A Schur complement for two electrons on a cube

The bonds ⟨ij⟩ are 1–2, 1–4, 1–5, 2–3, 2–6, 3–4, 3–7, 4–8, 5–6, 5–8, 6–7, 7–8. An up and a down electron hop with amplitude −t, and have energy U on the same site and V on bonded sites. Enclose the lowest eigenvalue E₀ for
  (a) t = 1; U = 3; V = −4
  (b) t = 2; U = −4; V = −1
  (c) t = 2; U = −4; V = 1
  (d) t = 1; U = 6; V = −1

Bounds, including intermediate ones, are rounded outwards (lower ones down, upper ones up). Percentages come from the rounded numbers as printed.

(a) Let ψ depend on the particles' sites, in the order named. No off-diagonal element is positive, so by Perron–Frobenius some ground state is nonnegative and has every symmetry. Up to the site permutations (1 2 3 7 8 5)(4 6), (1 3)(5 7) and (1 6)(4 7), and exchanging the electrons, the amplitudes (with their weights) are ψ₁ on [1,1] (8), ψ₂ on [1,2] (24), ψ₃ on [1,3] (24), ψ₄ on [1,7] (8). The weight w counts the configurations that share an amplitude. H is symmetric for the squared norm Σ wψ², and ⟨H⟩ = Σ wψ(Hψ)/Σ wψ². On the amplitudes, H acts as
  (Hψ)₁ = 3ψ₁ − 6ψ₂
  (Hψ)₂ = −2ψ₁ − 4ψ₂ − 4ψ₃
  (Hψ)₃ = −4ψ₂ − 2ψ₄
  (Hψ)₄ = −6ψ₃

Single out ψ₂, which has the lowest diagonal entry. Call its index a, and write Hₐₖ for the coefficient of ψₖ in (Hψ)ₐ. The block Q of the other amplitudes has no positive off-diagonal element. So for any positive vector u, it exceeds the diagonal matrix of the ratios dₖ = (Qu)ₖ/uₖ by a sum of squares. Eliminating those amplitudes then proves H ≥ E, if E is below every dₖ and Σₖ HₐₖHₖₐ/(dₖ − E) ≤ Hₐₐ − E. With u = (1, …, 1) the ratios are 3, −2, −6, and E = −7.85 passes:
  12/(3 + 7.85) + 16/(−2 + 7.85) ≤ 3.8411 ≤ −4 + 7.85 = 3.85.

With u = (5, 6, 5) the ratios are 3, −5/3, −36/5, and E = −7.75 passes:
  12/(3 + 7.75) + 16/(−5/3 + 7.75) ≤ 3.7465 ≤ −4 + 7.75 = 3.75.

For an upper bound, ψ = (5, 9, 6, 5) has Hψ = (−39, −70, −46, −36) and ⟨H⟩ = (−1560 − 15120 − 6624 − 1440)/(200 + 1944 + 864 + 200) = −3093/401 ≤ −7.7132. Second-order perturbation theory, Hₐₐ − Σₖ HₐₖHₖₐ/(Hₖₖ − Hₐₐ), gives −4 − 12/7 − 4 ≈ −9.714, provably too low.

Hence −7.75 ≤ E₀ ≤ −7.7132, a gap of 0.99% of the trial energy's depth below the best unsymmetrized configuration (at −4). Numerically (uncertified) E₀ ≈ −7.7166, so the lower bound has 91% of the slack.

(b) Now
  (Hψ)₁ = −4ψ₁ − 12ψ₂
  (Hψ)₂ = −4ψ₁ − ψ₂ − 8ψ₃
  (Hψ)₃ = −8ψ₂ − 4ψ₄
  (Hψ)₄ = −12ψ₃

Single out ψ₁. With u = (1, …, 1) the ratios are −9, −12, −12, and E = −13.89 passes:
  48/(−9 + 13.89) ≤ 9.8160 ≤ −4 + 13.89 = 9.89.

For an upper bound, ψ = (8, 6, 5, 5) has Hψ = (−104, −78, −68, −60) and ⟨H⟩ = (−6656 − 11232 − 8160 − 2400)/(512 + 864 + 600 + 200) = −889/68 ≤ −13.0735. Second-order perturbation theory gives −4 − 16 = −20, provably too low.

Hence −13.89 ≤ E₀ ≤ −13.0735, a gap of 9.0% of the trial energy's depth below the best unsymmetrized configuration (at −4). Numerically E₀ ≈ −13.0830, so the lower bound has 99% of the slack.

(c) Now
  (Hψ)₁ = −4ψ₁ − 12ψ₂
  (Hψ)₂ = −4ψ₁ + ψ₂ − 8ψ₃
  (Hψ)₃ = −8ψ₂ − 4ψ₄
  (Hψ)₄ = −12ψ₃

Single out ψ₁. With u = (1, …, 1) the ratios are −7, −12, −12, and E = −12.59 passes:
  48/(−7 + 12.59) ≤ 8.5868 ≤ −4 + 12.59 = 8.59.

For an upper bound, ψ = (10, 7, 7, 7) has Hψ = (−124, −89, −84, −84) and ⟨H⟩ = (−9920 − 14952 − 14112 − 4704)/(800 + 1176 + 1176 + 392) = −5461/443 ≤ −12.3273. Second-order perturbation theory gives −4 − 48/5 = −13.6, provably too low.

Hence −12.59 ≤ E₀ ≤ −12.3273, a gap of 3.2% of the trial energy's depth below the best unsymmetrized configuration (at −4). Numerically E₀ ≈ −12.3362, so the lower bound has 97% of the slack.

(d) Now
  (Hψ)₁ = 6ψ₁ − 6ψ₂
  (Hψ)₂ = −2ψ₁ − ψ₂ − 4ψ₃
  (Hψ)₃ = −4ψ₂ − 2ψ₄
  (Hψ)₄ = −6ψ₃

Single out ψ₂. With u = (1, …, 1) the ratios are 6, −2, −6, and E = −6.01 passes:
  12/(6 + 6.01) + 16/(−2 + 6.01) ≤ 4.9892 ≤ −1 + 6.01 = 5.01.

For an upper bound, ψ = (1, 2, 2, 2) has Hψ = (−6, −12, −12, −12) and ⟨H⟩ = (−48 − 576 − 576 − 192)/(8 + 96 + 96 + 32) = −6. Second-order perturbation theory gives −1 − 12/7 − 16 ≈ −18.714, provably too low.

Hence −6.01 ≤ E₀ ≤ −6, a gap of 0.20% of the trial energy's depth below the best unsymmetrized configuration (at −1). Numerically E₀ ≈ −6.0000, so the lower bound has all of the slack.